Choosing operators to bound an ionization energy: 6 electrons in 6 orbitals of the molecule C[SiH]=CN with its C1–Si bond stretched to 2.95 Å

The molecule C₂H₇NSi (SMILES C[SiH]=CN, with its heavy atoms numbered from the left), with its C1–Si bond stretched from 1.89 to 2.95 Å. Bond lengths in Å: Si–C3 1.76; C1–H6 1.09. We keep 6 electrons in 6 atom-centred combinations of RHF/6-31G* orbitals, and freeze the other 34. They are 1 = sp(C1→H6), 2 = s(H6), 3 = sp(C1→Si), 4 = sp(Si→C1), 5 = p(Si), 6 = p(C3).

Let a_p and b_p remove an up and a down electron from orbital p, and E_pq = a_p†a_q + b_p†b_q. Then H = Σ h_pq E_pq + ½ Σ (pq|rs) (E_pq E_rs − δ_qr E_ps) is defined by these rounded integrals, with h_pq = h_qp and (pq|rs) = (qp|rs) = (rs|pq). Any others are set to zero. That can drop small repulsion integrals, apart from their mean field, which we add to h. With that and the rounding, this H is only a model of the active space. Energies are in millihartree.
h11 = −2001, h22 = −1643, h33 = −1898, h44 = −1587, h55 = −1317, h66 = −1188, h12 = −429, h13 = −100, h14 = −3, h15 = 7, h16 = −2, h23 = 6, h24 = −12, h26 = −1, h34 = −78, h35 = 2, h36 = 2, h45 = 8, h46 = 3, h56 = −112
(11|11) = 797, (11|22) = 496, (11|33) = 568, (11|44) = 224, (11|55) = 163, (11|66) = 123, (22|22) = 819, (22|33) = 350, (22|44) = 179, (22|55) = 141, (22|66) = 108, (33|33) = 596, (33|44) = 265, (33|55) = 188, (33|66) = 143, (44|44) = 448, (44|55) = 336, (44|66) = 230, (55|55) = 361, (55|66) = 260, (66|66) = 591
(12|12) = 14, (13|13) = 56, (23|23) = 7, (34|34) = 7, (45|45) = 38, (46|46) = 2, (56|56) = 6
(11|12) = 8, (11|13) = 10, (11|14) = 4, (11|15) = 5, (11|24) = −3, (11|34) = −17, (11|36) = −2, (11|45) = −3, (22|12) = 24, (22|14) = 5, (22|15) = 2, (22|23) = −27, (22|24) = −9, (22|34) = −2, (22|35) = −2, (22|45) = −7, (33|12) = −12, (33|13) = 22, (33|23) = 14, (33|34) = −6, (33|36) = −2, (44|13) = 13, (44|14) = −2, (44|23) = 8, (44|34) = 6, (44|56) = −3, (55|13) = 7, (55|14) = −2, (55|23) = 5, (55|34) = −4, (55|56) = 2, (66|13) = 4, (66|14) = −2, (66|23) = 3, (66|34) = −10, (66|56) = −8
(12|13) = 2, (12|23) = −3, (13|14) = −5, (13|34) = 3, (13|45) = −3, (45|46) = −4

Let E₁ be the lowest energy of this finite-basis H for 6 electrons with total spin 0 (sector 1), and E₂ that for 5 electrons with total spin 1/2 (sector 2), in the same orbitals. To bound E₂ − E₁ we need both energies from both sides. ⟨H⟩ is linear in the moments γ_pq = ⟨E_pq⟩ and Γ(pq|rs) = ⟨E_pq E_rs⟩ − δ_qr γ_ps, the spin-free one- and two-electron reduced density matrices (RDMs). As H is real, we can take the state to be real, with γ_pq = γ_qp and Γ(pq|rs) = Γ(rs|pq) = Γ(qp|sr). Minimizing ⟨H⟩ over all values of the moments that meet a chosen set of necessary conditions is a semidefinite program, and gives a lower bound (the variational 2-RDM method, or bootstrap).

Our operators are the excitations E_pq, the triplet excitations M_pq = √6 b_p†a_q, the singlet pairs S_pq = b_q a_p + b_p a_q, the triplet pairs T_pq = √6 a_q a_p, the hole pairs S† and T†, and c_p = √2 a_p and c†. The square roots only clear fractions. Averaging a state over all directions of its spin leaves γ and Γ unchanged, so we always do so, for trial states too. Then γ and Γ determine the averages of our operators' products. Normal ordering gives
⟨E_pq†E_rs⟩ = δ_pr γ_qs + Γ(qp|rs)
⟨M_pq†M_rs⟩ = 3δ_pr γ_qs − Γ(qp|rs) − 2Γ(qs|rp)
⟨S_pq†S_rs⟩ = Γ(pr|qs) + Γ(ps|qr)
⟨T_pq†T_rs⟩ = Γ(pr|qs) − Γ(ps|qr)
For holes, add 2δ_pq w_rs + 2δ_rs w_pq − δ_ps w_rq − δ_rq w_ps to each Γ(pq|rs), where w = δ − γ.

The N-representability conditions that we impose are:
- Sum rules, two for the number of electrons and one for the total spin: in sector 1, Σ γ_pp = 6, Σ_r Γ(pq|rr) = 5γ_pq and Σ_r Γ(pr|rq) = −γ_pq, and in sector 2, Σ γ_pp = 5, Σ_r Γ(pq|rr) = 4γ_pq and Σ Γ(pq|qp) = −4.
- Box bounds: 0 ≤ γ_pp ≤ 2, 0 ≤ Γ(pp|qq) ≤ 4, and any other γ is within ±1 and Γ within ±2.
- ⟨A†A⟩ ≥ 0 for each single operator A above.
- The square O†O has ⟨O†O⟩ ≥ 0 for every real combination O of the operators in a chosen basis, so that their moment matrix ⟨A†B⟩ is positive semidefinite. It has a block for each type of operator, and the constant 1 counts as type E. Complete blocks give the P (S, T), Q (S†, T†) and G (E, M) conditions.

This H is small enough to diagonalize, so we do that first. To make a trial state for each sector, we take the main kets of its exact lowest state, and optimize and round their amplitudes. Each trial state, which we don't normalize, gives an upper bound. In its kets, pq creates the singlet pair a_p†b_q† + a_q†b_p†, pp creates a_p†b_p†, and a lone p creates a_p†.
ψ₁ = 50|12 34 56⟩ + 46|11 34 56⟩ + 36|22 34 56⟩ + 30|12 34 55⟩ + 29|11 34 55⟩ + 28|11 44 56⟩ + 28|12 34 66⟩ + 27|11 34 66⟩ + 26|12 33 56⟩ + 26|12 44 56⟩ + 23|11 33 56⟩ + 22|22 34 55⟩ + 21|22 33 56⟩ + 20|22 34 66⟩ + 19|11 44 66⟩ + 18|12 33 55⟩ + 18|12 44 66⟩ + 17|11 44 55⟩ + 17|22 44 56⟩ + 16|11 33 55⟩ + 16|12 44 55⟩ + 15|12 33 66⟩ + 15|22 33 55⟩ + 14|11 33 66⟩ + 12|22 33 66⟩ + 11|22 44 66⟩ + 10|22 44 55⟩ + 6|12 36 45⟩ + 5|11 36 45⟩ + 4|22 36 45⟩ − 2|11 24 56⟩ + 2|13 24 56⟩
Its energy is U₁ ≈ −6876.432, and its correlation energy, counted from the determinant of its most occupied natural orbitals, is 77. The orbitals hold 1.11, 0.89, 0.99, 1.01, 1.02 and 0.98 electrons.

ψ₂ = 50|12 34 6⟩ + 48|11 34 6⟩ + 46|11 44 6⟩ + 42|12 44 6⟩ + 35|12 34 5⟩ + 35|22 34 6⟩ + 34|11 34 5⟩ + 28|11 44 5⟩ + 26|12 44 5⟩ + 26|22 44 6⟩ + 25|22 34 5⟩ + 20|12 33 6⟩ + 18|11 33 6⟩ + 16|22 44 5⟩ + 15|22 33 6⟩ + 14|12 33 5⟩ + 13|11 33 5⟩ + 11|22 33 5⟩ + 3|11 45 3⟩ − 3|11 55 6⟩ + 3|12 45 3⟩ + 3|22 45 3⟩ − 3|24 33 6⟩ − 3|33 44 6⟩ − 2|11 24 5⟩ − 2|11 24 6⟩ − 2|12 55 6⟩ + 2|13 24 6⟩ − 2|14 33 6⟩ + 2|23 44 6⟩ − 2|24 33 5⟩
Its energy is U₂ ≈ −6570.664, and its correlation energy, counted from the determinant of its most occupied natural orbitals, is 47. The orbitals hold 1.15, 0.85, 0.81, 1.19, 0.31 and 0.69 electrons. We also solve each sector with complete blocks beforehand, and use those bounds and the exact energies to decide when to stop.

Each sector's gap is its U minus its lower bound, a gain is a rise of that bound, and the window on E₂ − E₁ is the sum of the two gaps. We use one basis for both sectors. We start from 93 operators, and add 7 by a quick search in sector 1 that, after each solve, takes the candidate with the highest estimated gain per operator. That gives this basis:
Complete blocks: c, c†
Block E: all but E31, E35, E41, E42, E45, E46, E53, E63 and E64
Block M: all but M13, M14, M23, M24, M31, M32, M35, M36, M41, M42, M45, M46, M53, M54, M63 and M64
Block S: all but S13, S14, S23, S24, S35, S36, S45 and S46
Block S†: all but S13†, S14†, S23†, S24†, S35†, S36†, S45† and S46†
Block T: T12, T15, T16, T25, T26, T34, T56
Block T†: T12†, T15†, T16†, T25†, T26†, T34†, T56†
The bounds are then −6918.2 and −6620.3.

At each step we look for single operators or groups of up to three that would rule out either sector's minimizer, and shortlist them by cheap estimates that use the trial states. We try each candidate by solving both sectors again, and keep the one that narrows the window most per operator. Those that we show or work through are picked afterwards: the winner, the best for each sector alone, and a sample that favours the better ones. We give each with the lowest eigenvalue that its block would have at each sector's minimizer. It can gain only where that is negative. Choices are made before rounding, and ties or very near ties are broken arbitrarily. Gains, losses and computed bounds follow from the rounded gaps, so a very small gain or loss shows as zero. Moments, matrix entries, weights and other diagnostics are each rounded from unrounded values, so they can disagree in the last digits, or show as zero when small. Numbers are computed in floating point unless they are called proved. Proved bounds are rounded outwards, and their differences come from the printed numbers. By the minimizer we mean the optimal moments, taken near their analytic centre if they aren't unique.

The dual solution is a certificate: it writes ⟨H⟩ as the bound plus nonnegative terms, such as weighted squares. A term's slack is its value in ψ, so the slacks add up to the gap and show where the bound, or ψ, falls short. In a tight certificate, an operator's square can therefore have a large weight only if the operator nearly annihilates ψ. A certificate's split into squares isn't unique, so squares that we quote in different places can come from different splits.

Step 1. The gaps are 41.8 and 49.6. We try 22 candidates, and show 7.
Sector 2. Slack in each block or other part of the certificate, leaving out any that rounds to zero: box bounds 8, single operators 2, E 24, M 2, S 2, S† 1, T 1, c 7, c† 3.
Sector 2. Terms with most slack, taking at most one from each block: the square of E22 + 0.34 E12 − 0.2 E24 − 1.12 + … with weight 66 has 8; 4.0(2 − Γ(22|35)) has 8.
The minimizer in sector 2 has Γ(22|35) = 2 (0.00 in ψ₂; coefficient −4 in ⟨H⟩, counting every term with this moment), Γ(22|33) = 0.69, Γ(22|55) = 0.30, Γ(23|32) = −0.27, Γ(23|52) = −0.03 and Γ(25|52) = −0.14. For O = T25 − 0.9 T23,
⟨O†O⟩ = [Γ(22|55) − Γ(25|52)] + 0.81[Γ(22|33) − Γ(23|32)] − 1.8[Γ(22|35) − Γ(23|52)] = 0.44 + 0.78 − 3.65 = −2.43, against 1.2 in ψ₂.
add | eigenvalue in sector 1 | in sector 2 | gain in sector 1 | in sector 2
E31 | −0.36 | −0.42 | 14.1 | 16.1
E42 | −0.57 | −0.72 | 7.5 | 9.1
S14†, S23†, S24† | −1.8 | −2.0 | 13.1 | 15.4
S23† | −1.5 | −1.3 | 6.9 | 5.1
S24† | −0.82 | −1.2 | 4.0 | 6.7
T14 | −0.39 | −0.57 | 2.6 | 3.4
T23 | −1.2 | −1.6 | 10.8 | 11.8
We keep E31, which moves an electron from sp(C1→H6) to sp(C1→Si). The operator E31 − 1.2 E32 takes an electron from the antibonding combination of sp(C1→H6) and s(H6), φ1 − 1.2φ2 (where φ_p is orbital p), which holds only 0.019 electrons. So its square averages to only 0.031 in ψ₂, against 0.68 for E31 alone. The new certificate in sector 2 has E31 in the square of E31 + 0.93 E11 − 0.92 E32 + 0.13 E33 − 2.14 + …, with weight 36, and its cross terms with E31 supply −145 of the coefficient −200 of γ13 in ⟨H⟩.

Step 2. The gaps are 27.72 and 33.5. We try 22 candidates, and show 9.
Sector 1. Slack by part: box bounds 8.0, E 12.8, M 2.0, S 0.7, S† 1.0, T 0.4, T† 0.1, c 1.2, c† 1.5.
Sector 1. Terms with most slack: 4.0(2 − Γ(22|35)) has 8; the square of E22 − 0.7 E13 − 0.56 E24 + 0.4 E12 + … with weight 20 has 5.
The minimizer in sector 2 has Γ(22|35) = 2 (0.00 in ψ₂; coefficient −4 in ⟨H⟩), γ33 = 0.79, γ35 = 0.01, γ55 = 0.35, Γ(22|33) = 0.68, Γ(22|55) = 0.30, Γ(23|32) = −0.29, Γ(23|52) = 0.01 and Γ(25|52) = −0.15. For O = M25 + 0.9 M23,
⟨O†O⟩ = [3γ55 − 2Γ(22|55) − Γ(25|52)] + 0.81[3γ33 − 2Γ(22|33) − Γ(23|32)] + 1.8[3γ35 − 2Γ(22|35) − Γ(23|52)] = 0.60 + 1.05 − 7.16 = −5.51, against 1.6 in ψ₂.
add | eigenvalue 1 | eigenvalue 2 | gain 1 | gain 2
E35 | −1.8 | −2.0 | 8.24 | 8.6
M23 | −2.8 | −3.2 | 6.90 | 8.1
M32 | −3.1 | −2.8 | 7.04 | 6.0
M41 | −1.0 | −1.4 | 2.80 | 4.4
M42 | −0.57 | −1.1 | 1.62 | 3.4
S23 | −1.6 | −1.8 | 7.56 | 8.2
S46† | −1.3 | −1.0 | 1.24 | 0.2
T23 | −1.2 | −1.5 | 7.53 | 8.6
T14†, T23† | −1.3 | −1.4 | 4.68 | 6.0
We keep E35, which moves an electron from p(Si) to sp(C1→Si). The operator E35 − 0.7 E36 takes an electron from the antibonding combination of p(Si) and p(C3), φ5 − 0.7φ6, which holds only 0.003 electrons. So its square averages to only 0.0041 in ψ₂, against 0.21 for E35 alone. The new certificate in sector 2 has E35 in the square of E35 − 0.83 E36 + 0.64 E31 − 0.34 E22 + …, with weight 5.9, and its cross terms with E35 supply all of the coefficient −4 of Γ(22|35) in ⟨H⟩.

Step 3. The gaps are 19.48 and 24.92. We try 30 candidates, and show 7.
Sector 1. Slack by part: E 13.2, M 1.7, S 0.6, S† 0.8, T 0.3, T† 0.1, c 1.3, c† 1.5.
The minimizer in sector 2 has Γ(12|24) = 0.28 (−0.03 in ψ₂; coefficient 0 in ⟨H⟩), Γ(11|24) = −0.24 (−0.02 in ψ₂; coefficient −6 in ⟨H⟩), γ11 = 1.14, γ12 = 0.96, γ22 = 0.84, Γ(11|11) = 0.57, Γ(11|12) = 0.57, Γ(12|21) = 0.58 and Γ(24|42) = −0.52. For O = E12 − 0.9 E11 − 0.9 E42,
⟨O†O⟩ = [γ22 + Γ(12|21)] + 0.81[γ11 + Γ(11|11)] + 0.81[γ22 + Γ(24|42)] − 1.8[γ12 + Γ(11|12)] − 1.8Γ(12|24) + 1.62Γ(11|24) = 1.42 + 1.39 + 0.26 − 2.75 − 0.50 − 0.39 = −0.57, against 0.33 in ψ₂.
add | eigenvalue 1 | eigenvalue 2 | gain 1 | gain 2
E41 | −0.38 | −0.39 | 1.98 | 1.67
E42 | −0.37 | −0.49 | 4.58 | 4.96
E46 | −1.3 | −0.42 | 1.50 | 0.42
M42 | −0.80 | −1.2 | 2.05 | 3.66
M53 | −1.4 | −0.90 | 0.74 | 0.63
M53, M63 | −2.9 | −2.1 | 1.14 | 0.76
S46† | −1.7 | −0.94 | 1.51 | 0.10
We keep E42, which moves an electron from s(H6) to sp(Si→C1).

Step 4. The gaps are 14.90 and 19.96. We try 28 candidates, and show 7.
Sector 1. Terms with most slack: the square of E22 − 0.98 E54 − 0.68 E11 + 0.67 E13 + … with weight 5.2 has 3.9.
Sector 1. The off-diagonal moments that lower the minimizer's energy most, relative to ψ₁, are γ13 = 0.05 (0.01 in ψ₁; coefficient −200 in ⟨H⟩), Γ(22|45) = 0.37 (0.00 in ψ₁; coefficient −14 in ⟨H⟩) and Γ(45|54) = −0.66 (−0.60 in ψ₁; coefficient 38 in ⟨H⟩).
The minimizer in sector 2 has Γ(12|54) = 0.71 (0.00 in ψ₂; coefficient 0 in ⟨H⟩) and Γ(11|45) = −0.58 (0.00 in ψ₂; coefficient −6 in ⟨H⟩). For A = E45, B = E11 and C = E12,
⟨A†A⟩ = γ55 + Γ(45|54) = 0
⟨A†B⟩ = Γ(11|45) = −0.58, ⟨B†B⟩ = γ11 + Γ(11|11) = 1.72
⟨A†C⟩ = Γ(12|54) = 0.71, ⟨B†C⟩ = γ12 + Γ(11|12) = 1.53, ⟨C†C⟩ = γ22 + Γ(12|21) = 1.41
So O = A + 0.7B − 0.7C has ⟨O†O⟩ = −1.8, against 0.13 in ψ₂.
add | eigenvalue 1 | eigenvalue 2 | gain 1 | gain 2
E45 | −0.76 | −1.2 | 2.32 | 5.09
E53 | −0.68 | −0.61 | 2.44 | 3.20
M36, M45, M46 | −2.2 | −2.4 | 1.95 | 4.17
M42 | −0.57 | −1.1 | 1.33 | 2.68
M46 | −1.4 | −1.2 | 0.14 | 0.10
M63 | −1.6 | −1.5 | 0.79 | 0.80
T46 | −0.40 | −0.14 | 0.39 | 0.05
We keep E45, which moves an electron from p(Si) to sp(Si→C1).

Step 5. The gaps are 12.58 and 14.87. We try 30 candidates, and show 6.
Sector 1. Slack by part: E 9.1, M 1.6, S 0.5, S† 0.4, T 0.1, T† 0.1, c 0.6, c† 0.2.
Sector 2. Slack by part: E 10.3, M 1.2, S 1.3, S† 0.8, T 0.5, c 0.5, c† 0.3.
The minimizer in sector 1 has Γ(14|44) = 0.16 (0.00 in ψ₁; coefficient −4 in ⟨H⟩) and γ14 = 0.12 (0.00 in ψ₁; coefficient −6 in ⟨H⟩). For A = E42, B = E41 and C = E44,
⟨A†A⟩ = γ22 + Γ(24|42) = 0.407
⟨A†B⟩ = γ12 + Γ(14|42) = 0.482, ⟨B†B⟩ = γ11 + Γ(14|41) = 0.58
⟨A†C⟩ = γ24 + Γ(24|44) = −0.08, ⟨B†C⟩ = γ14 + Γ(14|44) = 0.28, ⟨C†C⟩ = γ44 + Γ(44|44) = 1.27
So O = A − 0.9B + 0.3C has ⟨O†O⟩ = −0.076, against 0.12 in ψ₁.
add | eigenvalue 1 | eigenvalue 2 | gain 1 | gain 2
E41 | −0.22 | −0.18 | 1.36 | 1.47
E46 | −0.49 | −0.30 | 1.53 | 1.16
S36 | −0.13 | −0.70 | 0.07 | 0.49
T46 | −0.22 | −0.087 | 0.24 | 0.03
T13† | −0.10 | 0.011 | 0.63 | 0.00
T13†, T23† | −0.27 | −0.15 | 0.74 | 0.48
We keep E41, which moves an electron from sp(C1→H6) to sp(Si→C1). The operator E41 − 1.2 E42 takes an electron from the antibonding combination of sp(C1→H6) and s(H6), φ1 − 1.2φ2, which holds only 0.019 electrons. So its square averages to only 0.020 in ψ₂, against 0.47 for E41 alone. The new certificate in sector 2 has E41 in the square of E31 + 0.97 E13 − 0.77 E42 + 0.74 E22 + 0.72 E41 − 2.09 + …, with weight 9.1, and its cross terms with E41 supply 10 of the coefficient 10 of Γ(14|22) in ⟨H⟩.

Step 6. The gaps are 11.22 and 13.40. We try 30 candidates, and show 8.
The minimizer in sector 1 has Γ(34|63) = 0.57 (0.00 in ψ₁; coefficient 0 in ⟨H⟩), Γ(34|53) = 0.53 (0.00 in ψ₁; coefficient 0 in ⟨H⟩), γ33 = 0.99, Γ(34|43) = 0.75, Γ(35|53) = −0.35, Γ(35|63) = −0.45 and Γ(36|63) = −0.64. For O = E63 + 0.8 E53 − 0.5 E43,
⟨O†O⟩ = [γ33 + Γ(36|63)] + 0.64[γ33 + Γ(35|53)] + 0.25[γ33 + Γ(34|43)] + 1.6Γ(35|63) − Γ(34|63) − 0.8Γ(34|53) = 0.35 + 0.41 + 0.44 − 0.72 − 0.57 − 0.42 = −0.51, against 0.51 in ψ₁.
add | eigenvalue 1 | eigenvalue 2 | gain 1 | gain 2
E46 | −0.63 | −0.35 | 1.47 | 1.22
E53, E63 | −0.73 | −0.86 | 1.77 | 1.85
M31 | −0.0068 | −0.065 | 0.10 | 0.42
M36 | −0.46 | −0.81 | 0.10 | 0.37
M53 | −0.44 | −0.51 | 0.56 | 0.49
M63 | −0.36 | −1.0 | 0.38 | 0.52
S46 | −0.76 | −0.63 | 0.58 | 0.25
T35 | −0.19 | −0.22 | 0.25 | 0.28
We keep E46, which moves an electron from p(C3) to sp(Si→C1). The operator E46 − E45 takes an electron from the antibonding combination of p(C3) and p(Si), φ6 − φ5, which holds only 0.10 electrons. So its square averages to only 0.11 in ψ₁, against 0.59 for E46 alone. The new certificate in sector 1 has E46 in the square of E36 + 0.9 E46 − 0.85 E45 − 0.22 E54 + …, with weight 6.9, and its cross terms with E46 supply −2.8 of the coefficient −8 of Γ(45|46) in ⟨H⟩.

Step 7. The gaps are 9.75 and 12.18. We try 30 candidates, and show 6.
Sector 2. Terms with most slack: the square of E11 + 0.66 E22 + 0.54 E33 − 1.66 + … with weight 232 has 2.5; the square of M43 − 0.4 M44 + 0.19 M66 + 0.17 M11 + … with weight 14 has 0.8; the square of S55 − 0.59 S56 + 0.32 S44 + 0.3 S33 + … with weight 19 has 0.6.
The minimizer in sector 1 has Γ(12|35) = 0.38 (0.00 in ψ₁; coefficient 0 in ⟨H⟩) and Γ(11|35) = −0.20 (0.00 in ψ₁; coefficient 0 in ⟨H⟩). For A = E12, B = E11 and C = E53,
⟨A†A⟩ = γ22 + Γ(12|21) = 1.47
⟨A†B⟩ = γ12 + Γ(11|12) = 1.52, ⟨B†B⟩ = γ11 + Γ(11|11) = 1.63
⟨A†C⟩ = Γ(12|35) = 0.38, ⟨B†C⟩ = Γ(11|35) = −0.20, ⟨C†C⟩ = γ33 + Γ(35|53) = 0.61
So O = A − 0.9B − 0.7C has ⟨O†O⟩ = −0.43, against 0.33 in ψ₁.
add | eigenvalue 1 | eigenvalue 2 | gain 1 | gain 2
E53 | −0.43 | −0.46 | 0.81 | 0.92
M46 | −0.90 | −0.89 | 0.44 | 0.58
M63 | −0.11 | −0.94 | 0.18 | 0.41
S35 | −0.10 | −0.40 | 0.07 | 0.37
S36 | −0.34 | −0.67 | 0.13 | 0.64
T13 | −0.079 | −0.053 | 0.95 | 0.59
We keep E53, which moves an electron from sp(C1→Si) to p(Si). The operator E53 − 0.8 E54 takes an electron from the antibonding combination of sp(C1→Si) and sp(Si→C1), φ3 − 0.8φ4, which holds only 0.12 electrons. So its square averages to only 0.16 in ψ₂, against 0.71 for E53 alone. The new certificate in sector 2 has E53 in the square of E45 + 0.45 E36 − 0.33 E35 + 0.3 E53 − 0.23 E54 + …, with weight 27.

Step 8. The gaps are 8.94 and 11.26. We try 27 candidates, and show 11.
The minimizer in sector 1 has Γ(34|63) = 0.20 (0.00 in ψ₁; coefficient 0 in ⟨H⟩) and Γ(34|53) = 0.11 (0.00 in ψ₁; coefficient 0 in ⟨H⟩). For A = E63, B = E53, C = E43 and D = E44,
⟨A†A⟩ = γ33 + Γ(36|63) = 0.393
⟨A†B⟩ = Γ(35|63) = −0.449, ⟨B†B⟩ = γ33 + Γ(35|53) = 0.61
⟨A†C⟩ = Γ(34|63) = 0.202, ⟨B†C⟩ = Γ(34|53) = 0.109, ⟨C†C⟩ = γ33 + Γ(34|43) = 1.75
⟨A†D⟩ = Γ(36|44) = 0.000, ⟨B†D⟩ = Γ(35|44) = 0.034, ⟨C†D⟩ = γ34 + Γ(34|44) = 1.27, ⟨D†D⟩ = γ44 + Γ(44|44) = 1.25
So O = A + 0.7B − 0.5C + 0.5D has ⟨O†O⟩ = −0.076, against 0.18 in ψ₁.
add | eigenvalue 1 | eigenvalue 2 | gain 1 | gain 2
E63 | −0.14 | −0.17 | 0.69 | 0.69
E63, E64 | −0.26 | −0.44 | 1.01 | 1.22
E64 | −0.22 | −0.17 | 0.71 | 0.49
M36, M46 | −0.59 | −0.67 | 0.59 | 0.50
M41 | −0.010 | −0.060 | 0.05 | 0.37
T13 | −0.013 | −0.035 | 0.62 | 0.69
T14 | −0.010 | −0.036 | 0.33 | 0.33
T23 | −0.012 | −0.046 | 0.53 | 0.64
T35, T36 | −0.14 | −0.26 | 0.42 | 0.44
T36, T46 | −0.14 | −0.33 | 0.38 | 0.40
T35†, T45†, T46† | −0.16 | −0.0046 | 0.48 | 0.01
We keep E63, which moves an electron from sp(C1→Si) to p(C3).

Step 9. The gaps are 8.25 and 10.57. We try 32 candidates, and show 9.
The minimizer in sector 1 has Γ(11|23) = −0.086 (−0.01 in ψ₁; coefficient 0 in ⟨H⟩), Γ(12|31) = 0.059 (0.01 in ψ₁; coefficient 4 in ⟨H⟩), Γ(12|21) = 0.584 (0.577 in ψ₁; coefficient 14 in ⟨H⟩), Γ(11|22) = 0.587, Γ(11|33) = 1.08 and Γ(13|31) = −0.59. For O = T12 + 0.1 T13,
⟨O†O⟩ = [Γ(11|22) − Γ(12|21)] + 0.01[Γ(11|33) − Γ(13|31)] + 0.2[Γ(11|23) − Γ(12|31)] = 0.0030 + 0.0167 − 0.0290 = −0.0093, against 0.014 in ψ₁.
add | eigenvalue 1 | eigenvalue 2 | gain 1 | gain 2
E64 | −0.14 | −0.13 | 0.32 | 0.53
M14 | −0.026 | −0.014 | 0.31 | 0.12
M24 | −0.016 | −0.015 | 0.13 | 0.10
M32 | −0.0070 | −0.052 | 0.09 | 0.30
M35 | −0.070 | −0.047 | 0.07 | 0.01
S23 | −0.0091 | −0.022 | 0.10 | 0.32
T13 | −0.012 | −0.019 | 0.60 | 0.51
T14 | −0.0086 | −0.027 | 0.27 | 0.27
T24 | −0.0089 | −0.021 | 0.29 | 0.17
We keep T13, which takes a triplet pair from sp(C1→H6) and sp(C1→Si).

Step 10. The gaps are 7.65 and 10.06. We try 35 candidates, and show 6.
Sector 1. Terms with most slack: the square of E11 + 0.65 E22 − 0.28 E13 − 1.73 + … with weight 262 has 1.5; the square of T12 + 0.24 T34 + 0.06 T13 + 0.05 T16 + … with weight 85 has 0.6; the square of M65 − 0.94 M56 − 0.77 M66 − 0.68 M44 + … with weight 19 has 0.5.
Sector 1. Off the diagonal, the energy is lowered most by γ13 = 0.040 (0.006 in ψ₁; coefficient −200 in ⟨H⟩), Γ(45|54) = −0.64 (−0.60 in ψ₁; coefficient 38 in ⟨H⟩), Γ(13|31) = −0.587 (−0.561 in ψ₁; coefficient 56 in ⟨H⟩) and γ46 = −0.16 (0.00 in ψ₁; coefficient 6 in ⟨H⟩).
The minimizer in sector 1 has Γ(46|66) = −0.15 (0.00 in ψ₁; coefficient 0 in ⟨H⟩) and Γ(46|55) = −0.16 (0.00 in ψ₁; coefficient 0 in ⟨H⟩). For A = M55, B = M66 and C = M46,
⟨A†A⟩ = 3γ55 − 3Γ(55|55) = 2.15
⟨A†B⟩ = −Γ(55|66) − 2Γ(56|65) = −2.143, ⟨B†B⟩ = 3γ66 − 3Γ(66|66) = 2.16
⟨A†C⟩ = −2Γ(45|56) − Γ(46|55) = −0.03, ⟨B†C⟩ = −3Γ(46|66) = 0.45, ⟨C†C⟩ = 3γ66 − 2Γ(44|66) − Γ(46|64) = 1.30
So O = A + B − 0.3C has ⟨O†O⟩ = −0.11, against 0.17 in ψ₁.
add | eigenvalue 1 | eigenvalue 2 | gain 1 | gain 2
E64 | −0.16 | −0.11 | 0.41 | 0.53
M36, M46 | −0.25 | −0.087 | 0.38 | 0.12
M42 | −0.0051 | −0.030 | 0.04 | 0.20
M46 | −0.15 | −0.033 | 0.30 | 0.08
S13 | −0.0049 | −0.025 | 0.08 | 0.50
T36 | −0.031 | −0.019 | 0.15 | 0.05
We keep E64, which moves an electron from sp(Si→C1) to p(C3).

Step 11. The gaps are 7.24 and 9.53. We try 31 candidates, and show 6.
Sector 1. Slack by part: E 4.6, M 1.2, S 0.3, S† 0.3, T 0.8.
The minimizer in sector 2 has Γ(33|33) = 0.0926 (0.118 in ψ₂), Γ(11|44) = 1.39, Γ(13|43) = 0.0452, Γ(14|41) = −0.66, Γ(14|44) = −0.017, Γ(34|34) = 0.2057 and Γ(44|44) = 0.482. For O = S33 − 0.4 S44 − 0.14 S14,
⟨O†O⟩ = 2Γ(33|33) + 0.32Γ(44|44) + 0.0196[Γ(11|44) + Γ(14|41)] − 1.6Γ(34|34) − 0.56Γ(13|43) + 0.224Γ(14|44) = 0.1852 + 0.1542 + 0.0143 − 0.3291 − 0.0253 − 0.0038 = −0.0045, against 0.019 in ψ₂.
add | eigenvalue 1 | eigenvalue 2 | gain 1 | gain 2
M45, M46 | −0.20 | −0.11 | 0.09 | 0.07
S13 | −0.0064 | −0.023 | 0.09 | 0.52
S14 | −0.00034 | −0.014 | 0.00 | 0.20
S13† | −0.014 | −0.016 | 0.27 | 0.19
S45†, S46† | −0.15 | −0.029 | 0.08 | 0.04
T35 | −0.0068 | −0.0047 | 0.04 | 0.00
We keep S13, which takes a singlet pair from sp(C1→H6) and sp(C1→Si).

Step 12. The gaps are 7.15 and 9.01. We try 32 candidates, and show 11.
Sector 2. Slack by part: E 6.3, M 0.7, S 0.6, S† 0.8, T 0.6.
The minimizer in sector 1 has γ13 = 0.038 (0.006 in ψ₁; coefficient −200 in ⟨H⟩) and Γ(33|34) = 0.414 (0.423 in ψ₁; coefficient −12 in ⟨H⟩). For A = S33†, B = S34† and C = S13†,
⟨A†A⟩ = 4 − 4γ33 + 2Γ(33|33) = 0.5051
⟨A†B⟩ = −2γ34 + 2Γ(33|34) = −0.8652, ⟨B†B⟩ = 2 − γ33 − γ44 + Γ(33|44) + Γ(34|43) = 1.505
⟨A†C⟩ = −2γ13 + 2Γ(13|33) = −0.067, ⟨B†C⟩ = −γ14 + Γ(13|34) + Γ(14|33) = −0.002, ⟨C†C⟩ = 2 − γ11 − γ33 + Γ(11|33) + Γ(13|31) = 0.38
So O = A + 0.57B + 0.2C has ⟨O†O⟩ = −0.0043, against 0.017 in ψ₁.
add | eigenvalue 1 | eigenvalue 2 | gain 1 | gain 2
M31 | −0.0030 | −0.031 | 0.07 | 0.26
M31, M32, M42 | −0.034 | −0.061 | 0.22 | 0.43
M41 | −0.0041 | −0.022 | 0.03 | 0.15
M45, M46 | −0.20 | −0.060 | 0.10 | 0.07
M64 | −0.059 | −0.0020 | 0.09 | 0.02
S14 | −0.013 | −0.011 | 0.13 | 0.07
S23 | −0.019 | −0.032 | 0.14 | 0.16
S13† | −0.012 | −0.013 | 0.26 | 0.13
S45†, S46† | −0.15 | −0.013 | 0.08 | 0.04
T23 | −0.0058 | −0.022 | 0.01 | 0.08
T45 | −0.0052 | −0.0085 | 0.06 | 0.06
We keep S13†, which puts a singlet pair into sp(C1→H6) and sp(C1→Si).

Step 13. The gaps are 6.89 and 8.88. We try 32 candidates, and show 6.
The minimizer in sector 2 has Γ(23|34) = 0.09 (0.01 in ψ₂; coefficient 0 in ⟨H⟩) and Γ(12|33) = 0.756 (0.789 in ψ₂; coefficient −24 in ⟨H⟩). For A = S13†, B = S44†, C = S23† and D = S34†,
⟨A†A⟩ = 2 − γ11 − γ33 + Γ(11|33) + Γ(13|31) = 0.45
⟨A†B⟩ = 2Γ(14|34) = 0.016, ⟨B†B⟩ = 4 − 4γ44 + 2Γ(44|44) = 0.22
⟨A†C⟩ = −γ12 + Γ(12|33) + Γ(13|32) = −0.578, ⟨B†C⟩ = 2Γ(24|34) = 0.025, ⟨C†C⟩ = 2 − γ22 − γ33 + Γ(22|33) + Γ(23|32) = 0.76
⟨A†D⟩ = −γ14 + Γ(13|34) + Γ(14|33) = 0.05, ⟨B†D⟩ = −2γ34 + 2Γ(34|44) = −0.52, ⟨C†D⟩ = −γ24 + Γ(23|34) + Γ(24|33) = 0.10, ⟨D†D⟩ = 2 − γ33 − γ44 + Γ(33|44) + Γ(34|43) = 1.38
So O = A − B + 0.8C − 0.5D has ⟨O†O⟩ = −0.15, against 0.030 in ψ₂.
add | eigenvalue 1 | eigenvalue 2 | gain 1 | gain 2
M14 | −0.0092 | −0.0029 | 0.07 | 0.02
M31 | −0.0039 | −0.031 | 0.05 | 0.27
S23 | −0.022 | −0.027 | 0.14 | 0.18
S45 | −0.065 | −0.013 | 0.06 | 0.01
S23† | −0.035 | −0.058 | 0.16 | 0.17
S45†, S46† | −0.15 | −0.015 | 0.07 | 0.04
We keep S23†, which puts a singlet pair into s(H6) and sp(C1→Si). To see why S13† and S23† go together, note that S13†|12 34 6⟩ = −S23†|11 34 6⟩ and S13†|13 24 6⟩ = 2 S23†|11 34 6⟩. In ψ₂, |12 34 6⟩, |13 24 6⟩ and |11 34 6⟩ have amplitudes 50, 2 and 48, so they cancel in S13† + 0.96 S23†. Its square averages to 0.035 in ψ₂, against 0.48 for S13† alone. The new certificate in sector 2 has S23† in the square of S13† + 0.68 S23† − 0.53 S22† + 0.49 S11† + …, with weight 6.4, and its cross terms with S23† supply −9.2 of the coefficient −54 of Γ(22|23) in ⟨H⟩.

Step 14. The gaps are 6.73 and 8.71. We try 32 candidates, and show 10.
The minimizer in sector 1 has γ13 = 0.033 (0.006 in ψ₁; coefficient −200 in ⟨H⟩) and Γ(33|34) = 0.414 (0.423 in ψ₁; coefficient −12 in ⟨H⟩). For A = S33†, B = S34†, C = S13† and D = S14†,
⟨A†A⟩ = 4 − 4γ33 + 2Γ(33|33) = 0.5088
⟨A†B⟩ = −2γ34 + 2Γ(33|34) = −0.8658, ⟨B†B⟩ = 2 − γ33 − γ44 + Γ(33|44) + Γ(34|43) = 1.506
⟨A†C⟩ = −2γ13 + 2Γ(13|33) = −0.057, ⟨B†C⟩ = −γ14 + Γ(13|34) + Γ(14|33) = 0.006, ⟨C†C⟩ = 2 − γ11 − γ33 + Γ(11|33) + Γ(13|31) = 0.379
⟨A†D⟩ = 2Γ(13|43) = −0.010, ⟨B†D⟩ = −γ13 + Γ(13|44) + Γ(14|43) = 0.021, ⟨C†D⟩ = −γ34 + Γ(11|34) + Γ(13|41) = −0.373, ⟨D†D⟩ = 2 − γ11 − γ44 + Γ(11|44) + Γ(14|41) = 0.51
So O = A + 0.6B + 0.4C + 0.3D has ⟨O†O⟩ = −0.012, against 0.020 in ψ₁.
add | eigenvalue 1 | eigenvalue 2 | gain 1 | gain 2
M31 | −0.0035 | −0.029 | 0.06 | 0.24
M45, M46 | −0.17 | −0.050 | 0.07 | 0.07
M64 | −0.050 | −0.0041 | 0.06 | 0.01
S45 | −0.056 | −0.021 | 0.04 | 0.02
S14† | −0.013 | −0.0044 | 0.07 | 0.02
S45†, S46† | −0.14 | −0.0092 | 0.06 | 0.04
T24 | −0.00055 | −0.0074 | 0.02 | 0.18
T35 | −0.0057 | −0.013 | 0.03 | 0.02
T36 | −0.0024 | −0.026 | 0.02 | 0.11
T45 | −0.0050 | −0.0079 | 0.04 | 0.07
We keep M31, which moves an electron from sp(C1→H6) to sp(C1→Si) and flips its spin.

Step 15. The gaps are 6.67 and 8.47. We try 30 candidates, and show 8.
Sector 2. Terms with most slack: the square of E11 + 0.76 E22 + 0.53 E33 − 1.83 + … with weight 266 has 1.9; the square of M11 − 0.58 M12 + 0.48 M21 − 0.17 M33 + … with weight 58 has 0.5.
The minimizer in sector 2 has Γ(13|32) = −0.371 (−0.392 in ψ₂; coefficient 0 in ⟨H⟩) and Γ(11|33) = 0.873 (0.907 in ψ₂). For A = S66, B = S13 and C = S23,
⟨A†A⟩ = 2Γ(66|66) = 0.004
⟨A†B⟩ = 2Γ(16|36) = −0.0030, ⟨B†B⟩ = Γ(11|33) + Γ(13|31) = 0.387
⟨A†C⟩ = 2Γ(26|36) = 0.0103, ⟨B†C⟩ = Γ(12|33) + Γ(13|32) = 0.390, ⟨C†C⟩ = Γ(22|33) + Γ(23|32) = 0.403
So O = A + 0.7B − 0.7C has ⟨O†O⟩ = −0.010, against 0.0081 in ψ₂.
add | eigenvalue 1 | eigenvalue 2 | gain 1 | gain 2
M36, M41, M42 | −0.037 | −0.090 | 0.07 | 0.27
M64 | −0.048 | −0.0050 | 0.06 | 0.02
S23 | −0.0078 | −0.047 | 0.03 | 0.15
S24 | −0.0020 | −0.016 | 0.00 | 0.03
S14† | −0.0079 | −0.0052 | 0.05 | 0.03
S45† | −0.061 | −0.0023 | 0.04 | 0.01
T24 | −0.00060 | −0.0066 | 0.02 | 0.15
T36, T45, T46 | −0.0047 | −0.052 | 0.04 | 0.49
We keep S23, which takes a singlet pair from s(H6) and sp(C1→Si). Note that S23|12 34 6⟩ = S13|11 34 6⟩ and S23|13 24 6⟩ = S13|11 34 6⟩. In ψ₂, |12 34 6⟩, |13 24 6⟩ and |11 34 6⟩ have amplitudes 50, 2 and 48, so they cancel in S23 − 1.1 S13. Its square averages to 0.029 in ψ₂, against 0.37 for S23 alone. The new certificate in sector 2 has S23 in the square of S22 − 0.82 S12 − 0.4 S13 + 0.37 S23 + 0.16 S11 + …, with weight 9.1, and its cross terms with S23 supply 2.2 of the coefficient 4 of Γ(12|13) in ⟨H⟩.

Step 16. The gaps are 6.64 and 8.32. We try 27 candidates, and show 10.
The minimizer in sector 2 has Γ(14|23) = 0.020 (0.009 in ψ₂; coefficient 0 in ⟨H⟩) and Γ(13|44) = 0.09 (0.04 in ψ₂; coefficient 26 in ⟨H⟩). For A = T12, B = T34, C = T13 and D = T14,
⟨A†A⟩ = Γ(11|22) − Γ(12|21) = 0.003
⟨A†B⟩ = Γ(13|24) − Γ(14|23) = −0.004, ⟨B†B⟩ = Γ(33|44) − Γ(34|43) = 0.006
⟨A†C⟩ = Γ(11|23) − Γ(12|31) = −0.060, ⟨B†C⟩ = Γ(13|34) − Γ(14|33) = 0.090, ⟨C†C⟩ = Γ(11|33) − Γ(13|31) = 1.36
⟨A†D⟩ = Γ(11|24) − Γ(12|41) = −0.004, ⟨B†D⟩ = Γ(13|44) − Γ(14|43) = 0.153, ⟨C†D⟩ = Γ(11|34) − Γ(13|41) = 1.47, ⟨D†D⟩ = Γ(11|44) − Γ(14|41) = 2.03
So O = A + 0.9B + 0.2C − 0.2D has ⟨O†O⟩ = −0.026, against 0.014 in ψ₂.
add | eigenvalue 1 | eigenvalue 2 | gain 1 | gain 2
M32 | −0.036 | −0.031 | 0.02 | 0.10
M36 | −0.010 | −0.028 | 0.02 | 0.08
M41 | −0.010 | −0.015 | 0.04 | 0.08
M45, M46 | −0.19 | −0.13 | 0.06 | 0.11
M64 | −0.054 | −0.0042 | 0.07 | 0.01
S45 | −0.063 | −0.046 | 0.05 | 0.03
S46 | −0.0063 | −0.0077 | 0.03 | 0.02
T14 | −0.0021 | −0.018 | 0.05 | 0.20
T14, T24 | −0.0062 | −0.035 | 0.05 | 0.23
T35, T45, T46 | −0.014 | −0.081 | 0.04 | 0.22
We keep T14, which takes a triplet pair from sp(C1→H6) and sp(Si→C1). The new certificate in sector 2 has T14 in the square of T12 + 0.42 T34 − 0.08 T56 − 0.04 T14 + …, with weight 64, and its cross terms with T14 supply −5.6 of the coefficient −6 of Γ(11|24) in ⟨H⟩.

With 16 operators added, the gaps are 6.59 and 8.12. We stop here, because little is left to gain in this way. Complete blocks would leave 5.82 and 6.37. This is what each of the earlier choices is now worth:
operators | loss in sector 1 if removed | in sector 2
E31 | 1.36 | 2.08
E35 | 0.32 | 0.63
E42 | 1.01 | 3.72
E45 | 0.62 | 2.99
E41 | 0.57 | 0.97
E46 | 0.62 | 0.97
E53 | 0.12 | 0.57
E63 | 0.23 | 0.57
T13 | 0.43 | 0.61
E64 | 0.46 | 0.56
S13 | 0.07 | 0.34
S13† | 0.14 | 0.04
S23† | 0.05 | 0.11
M31 | 0.07 | 0.21
S23 | 0.04 | 0.23

The sum-of-squares certificate for the conditions that we chose, rounded to rational numbers and verified in exact arithmetic, proves E₁ ≥ −6883.03. These are some of its main squares:
weight | operator | slack
567 | E11 + 0.43 E22 + 0.43 E33 − 1.95 + … | 0.7
343 | E22 + 0.47 E12 − 0.37 E21 − 1.34 + … | 0.3
93 | M55 + 0.86 M33 + 0.77 M44 + 0.75 M66 + … | 0.4
29 | M66 + 0.84 M44 − 0.82 M65 + 0.76 M56 + … | 0.4

The sum-of-squares certificate for the conditions that we chose, rounded to rational numbers and verified in exact arithmetic, proves E₂ ≥ −6578.79. These are some of its main squares:
weight | operator | slack
504 | E11 + 0.44 E33 − 0.33 E12 − 1.69 + … | 1.1
298 | E22 + 0.48 E12 − 0.36 E21 − 1.09 + … | 0.6
67 | M11 − 0.61 M12 + 0.45 M21 + 0.13 M22 + … | 0.5
39 | S12† + 0.64 S11† + 0.56 S22† + 0.22 S33† + … | 0.3

With the trial states, we have proved −6883.03 ≤ E₁ ≤ −6876.43 and −6578.79 ≤ E₂ ≤ −6570.66, and so 297.64 ≤ E₂ − E₁ ≤ 312.37. In particular, sector 1 is the lower. This holds for this rounded H, and is not a bound for the real molecule. Our earlier diagonalization gave E₂ − E₁ ≈ 306.18.